Γ₈⊗t₂ Jahn–Teller model with anharmonicity: which of two sectors lies lower

An electronic quartet is coupled to three degenerate vibrations aᵢ through Hermitian 4×4 matrices with ΓᵢΓₖ + ΓₖΓᵢ = 2δᵢₖ. Their number of quanta, N = Σaᵢ†aᵢ, has no cut-off, and in units of one quantum
H = N + 0.05N(N − 1) + 1.5ΣᵢΓᵢ(aᵢ + aᵢ†).
E₁ is the lowest energy among the states that H connects to a state with no quanta, and E₂ the same for a state of one quantum that ΣΓᵢaᵢ annihilates. Enclose E₂ − E₁.

Bounds are rounded outwards (lower ones down, upper ones up), and pivots are rounded down. Gaps come from the printed numbers.

First sector. With A = ΣΓᵢaᵢ, anticommutation gives AA† + A†A = 2N + 3. So repeated A† generates a chain from N = 0, along which A†A takes the values 0, 3, 2, 5, 4, …. In this chain d(n) = ⟨n|H|n⟩ and β(n) = ⟨n−1|H|n⟩², counting sites from 0.
d(2j) = 2j + 0.05(2j)(2j−1) = 0.2j² + 1.9j, β(2j) = 2.25(2j).
d(2j+1) = (2j+1) + 0.05(2j+1)(2j) = 0.2j² + 2.1j + 1, β(2j+1) = 2.25(2j+3).
Thus d = 0, 1, 2.1, 3.3, 4.6, 6, 7.5, 9.1, … and β = 0, 6.75, 4.5, 11.25, 9, 15.75, 13.5, 20.25, ….

Second sector. The other chain is built likewise from N = 1, along which A†A takes the values 0, 5, 2, 7, 4, ….
d(2j) = (2j+1) + 0.05(2j+1)(2j) = 0.2j² + 2.1j + 1, β(2j) = 2.25(2j).
d(2j+1) = (2j+2) + 0.05(2j+2)(2j+1) = 0.2j² + 2.3j + 2.1, β(2j+1) = 2.25(2j+5).
Thus d = 1, 2.1, 3.3, 4.6, 6, 7.5, 9.1, 10.8, … and β = 0, 11.25, 4.5, 15.75, 9, 20.25, 13.5, 24.75, ….

In the first sector, ψ = (44, −50, 40, −29, 16, −8, 3) has Σψ² = 7206 and Σdψ² = 2500 + 3360 + 2775.3 + 1177.6 + 384 + 67.5 = 10264.4, and the links subtract 2(2200√6.75 + 2000√4.5 + 1160√11.25 + 464√9 + 128√15.75 + 24√13.5) ≥ 31674.6, so ⟨H⟩ ≤ (10264.4 − 31674.6)/7206 ≤ −2.971. For any weight q > 0, a link can lower the energy by at most qψ(n)² + (β/q)ψ(n−1)², by a completed square. So H ≥ diag R, with R(n) = d(n) − q(n) − β(n+1)/q(n+1) and q(0) = 0. In the second sector, q(2j) = 1.5(2j) and q(2j+1) = 0.9(2j+5) give
R(2j) = 0.2j² + 2.1j + 1 − 1.5(2j) − 2.5 = 0.2j² − 0.9j − 1.5,
R(2j+1) = 0.2j² + 2.3j + 2.1 − 0.9(2j+5) − 1.5 = 0.2j² + 0.5j − 3.9.
Beyond site 5, R(n) ≥ R(6) = −2.4 ≥ x = −2.543, so there the pivots of H − x, eliminated inwards by p(n) = d(n) − x − β(n+1)/p(n+1), are at least q(n). From q(6) = 9, rounding down:
p(5): 10.043 − 13.5/9 → 8.543
p(4): 8.543 − 20.25/8.543 → 6.172
p(3): 7.143 − 9/6.172 → 5.684
p(2): 5.843 − 15.75/5.684 → 3.072
p(1): 4.643 − 4.5/3.072 → 3.178
p(0): 3.543 − 11.25/3.178 → 0.003
All are positive, so E₂ ≥ −2.543 > −2.971 ≥ E₁.

Conversely, for E₂, ψ = (47, −50, 34, −24, 11, −5) has Σψ² = 6587 and Σdψ² = 2209 + 5250 + 3814.8 + 2649.6 + 726 + 187.5 = 14836.9, and the links subtract 2(2350√11.25 + 1700√4.5 + 816√15.75 + 264√9 + 55√20.25) ≥ 31532.5, so ⟨H⟩ ≤ (14836.9 − 31532.5)/6587 ≤ −2.534. For E₁, q(2j) = 0.9(2j) and q(2j+1) = 0.9(2j+3) give
R(2j) = 0.2j² + 1.9j − 0.9(2j) − 2.5 = 0.2j² + 0.1j − 2.5,
R(2j+1) = 0.2j² + 2.1j + 1 − 0.9(2j+3) − 2.5 = 0.2j² + 0.3j − 4.2.
Beyond site 6, R(n) ≥ R(7) = −1.5 ≥ x = −2.976, and from q(7) = 8.1:
p(6): 10.476 − 20.25/8.1 → 7.976
p(5): 8.976 − 13.5/7.976 → 7.283
p(4): 7.576 − 15.75/7.283 → 5.413
p(3): 6.276 − 9/5.413 → 4.613
p(2): 5.076 − 11.25/4.613 → 2.637
p(1): 3.976 − 4.5/2.637 → 2.269
p(0): 2.976 − 6.75/2.269 → 0.001
Hence 0.428 ≤ E₂ − E₁ ≤ −2.534 + 2.976 = 0.442.

With more digits, and the two gaps' sum relative to the splitting of about 0.433:
last site kept | E₁ | E₂ | both gaps/splitting | decided | time
1 | [−3.70, −2.14] | [−3.20, −1.84] | 6.7 | no | 6 ms
2 | [−3.70, −2.57] | [−3.20, −2.21] | 4.9 | no | 6 ms
4 | [−2.989, −2.923] | [−2.545, −2.509] | 0.24 | yes | 5 ms
7 | [−2.97459, −2.97375] | [−2.54135, −2.54115] | 0.0024 | yes | 8 ms
9 | [−2.974200, −2.974186] | [−2.5413228, −2.5413204] | 3.8e-5 | yes | 7 ms
So 0.432863 ≤ E₂ − E₁ ≤ 0.432880 from the last row, against 1 without the coupling. The last row's upper states have ⟨N⟩ ≈ 1.36, against ⟨N⟩ ≈ 2.10 (uncertified).

With the couplings scaled by λ:
λ | E₂ − E₁
0.25 | [0.866, 0.867]
0.5 | [0.693, 0.694]
0.75 | [0.547, 0.548]
1 | [0.432, 0.433]
1.25 | [0.348, 0.349]
1.5 | [0.289, 0.290]
2 | [0.221, 0.222]